The three lowest ³Pᵉ levels of C⁴⁺, with the repulsion screened at κ = 0.5

Two electrons move in continuous space around a fixed nucleus of charge 6. In atomic units,
H = p₁²/2 + p₂²/2 − 6/r₁ − 6/r₂ + exp(−0.5r₁₂)/r₁₂.
The ³Pᵉ sector has L = 1, even parity and antisymmetry in the positions of 1 and 2. It has no s orbitals, so its continuum starts at E∞ = −4.5, the 2p energy of C⁵⁺. Enclose its lowest levels E₁ ≤ E₂ ≤ E₃, relative to the binding energies Bₖ = E∞ − Eₖ, taking the bound on E₄ from a homotopy.

Bounds and the final ranges are rounded outwards (lower ends down, upper ends up), but Ritz values along the path to the nearest. Gaps, shortfalls and margins come from the printed numbers, unless stated otherwise.

The start. Dropping exp(−0.5r₁₂)/r₁₂ leaves the hydrogenic H(0), whose lowest ³Pᵉ levels are at least −9.000 (2p²), −6.500 (2p3p), −5.625 (2p4p), −5.220 (2p5p), −5.000 (2p6p), −4.868 (2p7p), −4.782 (2p8p), −4.723 (2p9p) and −4.680 (2p10p).

The homotopy. H(t) = H(0) + t × exp(−0.5r₁₂)/r₁₂ increases with t, so a lower bound on a level holds for all later t. Each step picks a t at which level j is still under the known bound ρ on level j + 1, and bounds level j by Temple's inequality, Eⱼ ≥ ⟨H⟩ − σ²/(ρ − ⟨H⟩), for a function of 107 terms with variance σ². It starts from H(0)'s level 5 less a small allowance, and rounds each bound down:
t | known | ⟨H(t)⟩ | σ² | new
1 | E₅ ≥ −5.001 | −5.17295 | 5.35e-6 | E₄ ≥ −5.173
So the index falls from 5 to 4, and that level's Ritz value at t = 1 is −5.173.

The lowest Ritz values along the path, in the homotopy's space of 107 terms:
t | E₁ | E₂ | E₃ | E₄
0 | −9.000 | −6.500 | −5.625 | −5.220
0.25 | −8.851 | −6.434 | −5.599 | −5.208
0.5 | −8.705 | −6.370 | −5.574 | −5.196
0.75 | −8.564 | −6.310 | −5.550 | −5.184
1 | −8.426 | −6.252 | −5.526 | −5.173

Temple and Lehmann. Take the bound on E₄ as ρ = −5.173. No level lies between E₃ and ρ, so (H − E₃)(H + 5.173) ≥ 0. Any ψ with ⟨H⟩ < −5.173 and variance σ² then gives E₃ ≥ ⟨H⟩ − σ²/(−5.173 − ⟨H⟩). Temple's bound uses the third Rayleigh–Ritz function, and Lehmann's the function that maximizes the right-hand side, among
ψ = AP(Ω) exp(−3r₁ − 1.2r₂) + AP(Ω − 2) exp(−4.5r₁ − 4.5r₂) − (1 ↔ 2),
where wⱼ = xⱼ + iyⱼ, A = w₁z₂ − z₁w₂, and each P(n) is any polynomial of degree n in r₁, r₂, r₁₂ (absent for n < 0). The table gives the Ritz upper bound, that function's variance, the two lower bounds, and the gap from Lehmann to Ritz.
Ω | terms | Ritz | σ² | Temple | Lehmann | gap/B₃ | seconds
1 | 4 | −3.5 | 5.68 | – | – | – | 0.05
2 | 11 | −5.503 | 0.0501 | −5.66 | −5.550 | 0.046 | 0.1
3 | 23 | −5.5257 | 0.00534 | −5.541 | −5.5339 | 0.0080 | 0.2
4 | 42 | −5.52634 | 9.69e-4 | −5.5291 | −5.52646 | 1.2e-4 | 0.4
5 | 69 | −5.526376 | 1.49e-4 | −5.52680 | −5.526429 | 5.2e-5 | 0.8
6 | 106 | −5.526380 | 1.56e-5 | −5.526425 | −5.526396 | 1.6e-5 | 1
7 | 154 | −5.5263804 | 1.51e-6 | −5.5263847 | −5.5263824 | 1.9e-6 | 3
Up to Ω = 1 the Ritz value exceeds −5.173, so no lower bound is given. Interval arithmetic certifies −5.5263824 ≤ E₃ ≤ −5.5263804, and the upper bound gives the scale B₃ ≈ 1.026.

A certificate of 10 terms:
ψ = (1 − 1.694r₂ + 0.07497r₁₂ + 1.49r₂² − 0.06843r₂r₁₂ − 0.8071r₂³ + 0.01289r₂²r₁₂ + 0.145r₂⁴) A exp(−3r₁ − 1.2r₂) + (−0.3535r₁r₂ + 0.6122r₂r₁₂) A exp(−4.5r₁ − 4.5r₂) − (1 ↔ 2)
has ⟨H⟩ ≈ −5.315823 and σ² ≈ 0.030097. Subtracting 0.030097/0.142823 gives E₃ ≥ −5.52656, which is 1.8e-4 B₃ short of the upper bound. Refitting without each term in turn, with unrounded coefficients, multiplies the shortfall by 1.7, 1.9, 1.8, 6.4, 2.0, 110, 1.9, 71, 1.1, 1.1.

Where the slack in E₃ is. By quadrature, each range of the larger distance holds these shares of the Ritz function's probability and variance:
max(r₁, r₂) | probability at Ω = 6 | σ² at Ω = 3 | σ² at Ω = 6
below 0.3 | < 0.1% | 15.5% | 21.6%
0.3 to 1 | 4.8% | 53.2% | 29.7%
1 to 4 | 33.9% | 24.7% | 38.3%
4 to 10 | 61.3% | 6.3% | 9.7%
above 10 | < 0.1% | 0.3% | 0.7%

Level 2. The lower bound on E₃, rounded down, now serves as ρ = −5.527, with
ψ = AP(Ω) exp(−3r₁ − 2.2r₂) + AP(Ω − 2) exp(−4.5r₁ − 4.5r₂) − (1 ↔ 2).
Ω | terms | Ritz | σ² | Temple | Lehmann | gap/B₂ | seconds
1 | 4 | −6.13 | 0.383 | −6.77 | −6.70 | 0.33 | 0.05
2 | 11 | −6.2496 | 0.0216 | −6.280 | −6.2581 | 0.0049 | 0.1
3 | 23 | −6.25190 | 0.00109 | −6.2535 | −6.25254 | 3.7e-4 | 0.2
4 | 42 | −6.251967 | 8.37e-5 | −6.25209 | −6.252054 | 5.0e-5 | 0.4
5 | 69 | −6.2519688 | 1.12e-5 | −6.251985 | −6.251980 | 6.4e-6 | 0.8
6 | 106 | −6.2519689 | 1.234e-6 | −6.2519707 | −6.2519703 | 8.0e-7 | 2
At Ω = 2, by the unrounded values, Lehmann gives up about 0.0032 in ⟨H⟩ to cut σ² from 0.0216 to 0.00833. So −6.2519703 ≤ E₂ ≤ −6.2519689, and the upper bound gives the scale B₂ ≈ 1.752.

A certificate of 9 terms:
ψ = (1 − 0.49r₁ + 0.17r₁₂ − 0.6r₂² + 0.19r₁r₂ − 0.14r₂r₁₂ − 0.016r₂⁴) A exp(−3r₁ − 2.2r₂) + (0.27r₁₂ − 0.27r₁₂²) A exp(−4.5r₁ − 4.5r₂) − (1 ↔ 2)
has ⟨H⟩ ≈ −6.25141 and σ² ≈ 0.00344. Subtracting 0.00344/0.72441 gives E₂ ≥ −6.2562, which is 0.0024 B₂ short of the upper bound. Refitted without each term in turn, the shortfall grows by factors of 43, 6.5, 3.6, 18, 3.4, 3.4, 1.5, 1.5, 1.6.

What mattered for E₂. With the space at Ω = 5 restricted in one way at a time, the unrounded bounds lie this far from the unrounded Ritz value at Ω = 6, in units of B₂:
restriction | terms | Ritz above | Lehmann below
full space | 69 | 9.3e-8 | 6.2e-6
without exp(−4.5r₁ − 4.5r₂) | 56 | 7.2e-7 | 3.4e-5
no r₁₂ in P | 27 | 0.0012 | 0.0058
even powers of r₁₂ in P | 42 | 1.2e-4 | 0.0035
P linear in r₁₂ | 46 | 2.3e-5 | 5.8e-4
P quadratic in r₁₂ | 58 | 7.5e-7 | 3.6e-5

Level 1. The lower bound on E₂, rounded down, now serves as ρ = −6.26, with
ψ = AP(Ω) exp(−3r₁ − 3r₂) + AP(Ω − 2) exp(−6.6r₁ − 6.6r₂) − (1 ↔ 2).
Ω | terms | Ritz | σ² | Temple | Lehmann | gap/B₁ | seconds
0 | 1 | −8.394 | 0.201 | −8.489 | −8.489 | 0.024 | 0.02
1 | 3 | −8.4240 | 0.0225 | −8.435 | −8.4310 | 0.0018 | 0.04
2 | 8 | −8.425736 | 0.00173 | −8.42654 | −8.42640 | 1.7e-4 | 0.1
3 | 16 | −8.425785 | 3.52e-4 | −8.42595 | −8.42592 | 3.4e-5 | 0.2
5 | 47 | −8.4257948 | 1.17e-5 | −8.4258003 | −8.4257984 | 9.2e-7 | 0.6
So −8.4257984 ≤ E₁ ≤ −8.4257948, and the upper bound gives the scale B₁ ≈ 3.926.

A certificate of 8 terms:
ψ = (1 + 0.186r₁₂ + 0.183r₂² − 0.0949r₁r₂ + 0.166r₂r₁₂ − 0.0898r₁₂² − 0.071r₂²r₁₂ + 0.0158r₁₂³) A exp(−3r₁ − 3r₂) − (1 ↔ 2)
has ⟨H⟩ ≈ −8.425459 and σ² ≈ 0.00129. Subtracting 0.00129/2.165459 gives E₁ ≥ −8.42606, which is 6.8e-5 B₁ short of the upper bound. Refitted without each term in turn, the shortfall grows by factors of 750, 20, 13, 6.2, 4.0, 6.1, 2.5, 2.5.

Uncertified moments of three trial functions for E₁, where a cusp is the mean logarithmic slope of ψ/A at contact:
function | Ritz, Ω = 2 | Lehmann, Ω = 2 | Ritz, Ω = 5
⟨r₁⟩ = ⟨r₂⟩ | 0.8816 | 0.8836 | 0.8815
⟨r₁₂⟩ | 1.290 | 1.293 | 1.290
⟨1/r₁₂⟩ | 0.9148 | 0.9132 | 0.9148
cusp in r₁ (Kato's value: −3) | −3.002 | −3.006 | −2.992
cusp in r₁₂ (Kato's value: 0.25) | 0.193 | 0.209 | 0.247

What the starting level buys:
start at t = 0 | steps in t | E₄ ≥ | margin over E₃'s upper bound, in B₃
E₄ ≥ −5.22 | none | −5.22 | 0.30
E₅ ≥ −5.001 | 1 | −5.173 | 0.34
E₆ ≥ −4.868 | 1, 1 | −5.173 | 0.34
E₇ ≥ −4.782 | 1, 1, 1 | −5.173 | 0.34
E₈ ≥ −4.723 | 1, 1, 1, 1 | −5.173 | 0.34
E₉ ≥ −4.68 | 1, 1, 1, 1, 1 | −5.173 | 0.34

What follows. One unit of energy is about 27.211 eV, and the approximate values come from the lower ends. The last 2 columns show how far each lower bound falls short of the best upper one, divided by that level's scale.
k | Bₖ | ≈ Bₖ in eV | H(0) | Lehmann
1 | 3.9257948 to 3.9257984 | 107 | 0.15 | 9.2e-7
2 | 1.7519689 to 1.7519703 | 47.7 | 0.14 | 8.0e-7
3 | 1.0263804 to 1.0263824 | 27.9 | 0.096 | 1.9e-6
The fourth ³Pᵉ level is bound by at most 0.68.